Temple's inequality for a quadratic-plus-sextic potential in three dimensions

(a) A particle in three dimensions has H = −∇² + V with V = r⁶/5 + r²/4 (ħ²/2m = 1). E₀ is its lowest energy with angular momentum ℓ = 1. Enclose E₀ from the mean and variance of H in simple states, with a proved bound on the next level.
(b) As in (a), with V = r⁶/2 + r²/4.
(c) As in (a), with V = r⁶ + r²/4.

Bounds are rounded outwards (lower ones down, upper ones up). Gaps and percentages come from the rounded numbers as printed.

(a) Writing ψ = rYf(r), with Y a spherical harmonic, makes f a radial function in 5 dimensions, with ∇²f = f″ + 4f′/r and weight r⁴.

Let E₁ be the next level in this sector. The harmonic potential V₀ = 4r² has levels eₙ = 2(4n + 5). Since
  V − V₀ + 25/4 = r⁶/5 − 15r²/4 + 25/4 = (r² − 5/2)²(r²/5 + 1) ≥ 0
min–max gives E₁ ≥ 18 − 25/4 = 47/4.

If E₁ ≥ ρ, then (H − E₀)(H − ρ) ≥ 0, so a state of mean energy η < ρ and variance σ² gives Temple's bounds η − σ²/(ρ − η) ≤ E₀ ≤ η. Take ρ = 47/4.

For f = φ = e^(−r²), (H − 10)f = (r⁶/5 − 15r²/4)φ. Averaging over the normalized φ², ⟨rⁿ⁺²⟩/⟨rⁿ⟩ = (n + 5)/4, so ⟨r²⟩ = 5/4, ⟨r⁴⟩ = 35/16, ⟨r⁶⟩ = 315/64, ⟨r⁸⟩ = 3465/256 and ⟨r¹²⟩ = 675675/4096. Then
  (f, (H − 10)f) = ⟨r⁶/5 − 15r²/4⟩ = 63/64 − 75/16 = −237/64
  ‖(H − 10)f‖² = ⟨r¹²/25 − 3r⁸/2 + 225r⁴/16⟩ = 27027/4096 − 10395/512 + 7875/256 = 69867/4096
so η = 10 − 237/64 = 403/64 and σ² = 69867/4096 − (237/64)² = 6849/2048. Thus E₀ ≥ 403/64 − (6849/2048)/(47/4 − 403/64) > 5.68.

So 5.68 ≤ E₀ ≤ 6.30, a gap of 10% of the height above the bottom of the well. Numerically (uncertified) E₀ ≈ 6.035. On the same scale the lower bound misses it by 5.9%, and the upper by 4.4%. Weinstein's η − σ, which is first order in σ, gives only E₀ ≥ 4.46 for this state.

(b) The harmonic potential V₀ = 4r² has levels eₙ = 2(4n + 5). Since
  V − V₀ + 4 = r⁶/2 − 15r²/4 + 4 = (r² − 3/2)²(r²/2 + 15/16) + (9/16)(r² − 11/6)² ≥ 0
min–max gives E₁ ≥ 18 − 4 = 14.

Take ρ = 14.

For f = φ = e^(−5r²/4), (H − 25/2)f = (r⁶/2 − 6r²)φ. Averaging over the normalized φ², ⟨rⁿ⁺²⟩/⟨rⁿ⟩ = (n + 5)/5, so ⟨r²⟩ = 1, ⟨r⁴⟩ = 7/5, ⟨r⁶⟩ = 63/25, ⟨r⁸⟩ = 693/125 and ⟨r¹²⟩ = 27027/625. Then
  (f, (H − 25/2)f) = ⟨r⁶/2 − 6r²⟩ = 63/50 − 6 = −237/50
  ‖(H − 25/2)f‖² = ⟨r¹²/4 − 6r⁸ + 36r⁴⟩ = 27027/2500 − 4158/125 + 252/5 = 69867/2500
so η = 25/2 − 237/50 = 194/25 and σ² = 69867/2500 − (237/50)² = 6849/1250. Thus E₀ ≥ 194/25 − (6849/1250)/(14 − 194/25) = 17893/2600 > 6.88.

So 6.88 ≤ E₀ ≤ 7.76, a gap of 12% of the height above the bottom of the well. Numerically (uncertified) E₀ ≈ 7.417. On the same scale the lower bound misses it by 7.2%, and the upper by 4.6%. Weinstein's η − σ, which is first order in σ, gives only E₀ ≥ 5.41 for this state.

(c) The harmonic potential V₀ = 9r² has levels eₙ = 3(4n + 5). Since
  V − V₀ + 10 = r⁶ − 35r²/4 + 10 = r²(r² − 7/4)² + (7/2)(r² − 27/16)² + 17/512 ≥ 0
min–max gives E₁ ≥ 27 − 10 = 17.

Take ρ = 17.

For f = φ = e^(−3r²/2), (H − 15)f = (r⁶ − 35r²/4)φ. Averaging over the normalized φ², ⟨rⁿ⁺²⟩/⟨rⁿ⟩ = (n + 5)/6, so ⟨r²⟩ = 5/6, ⟨r⁴⟩ = 35/36, ⟨r⁶⟩ = 35/24, ⟨r⁸⟩ = 385/144 and ⟨r¹²⟩ = 25025/1728. Then
  (f, (H − 15)f) = ⟨r⁶ − 35r²/4⟩ = 35/24 − 175/24 = −35/6
  ‖(H − 15)f‖² = ⟨r¹² − 35r⁸/2 + 1225r⁴/16⟩ = 25025/1728 − 13475/288 + 42875/576 = 2275/54
so η = 15 − 35/6 = 55/6 and σ² = 2275/54 − (35/6)² = 875/108. Thus E₀ ≥ 55/6 − (875/108)/(17 − 55/6) = 3440/423 > 8.13.

So 8.13 ≤ E₀ ≤ 9.17, a gap of 12% of the height above the bottom of the well. Numerically (uncertified) E₀ ≈ 8.717. On the same scale the lower bound misses it by 6.7%, and the upper by 5.2%. Weinstein's η − σ, which is first order in σ, gives only E₀ ≥ 6.32 for this state.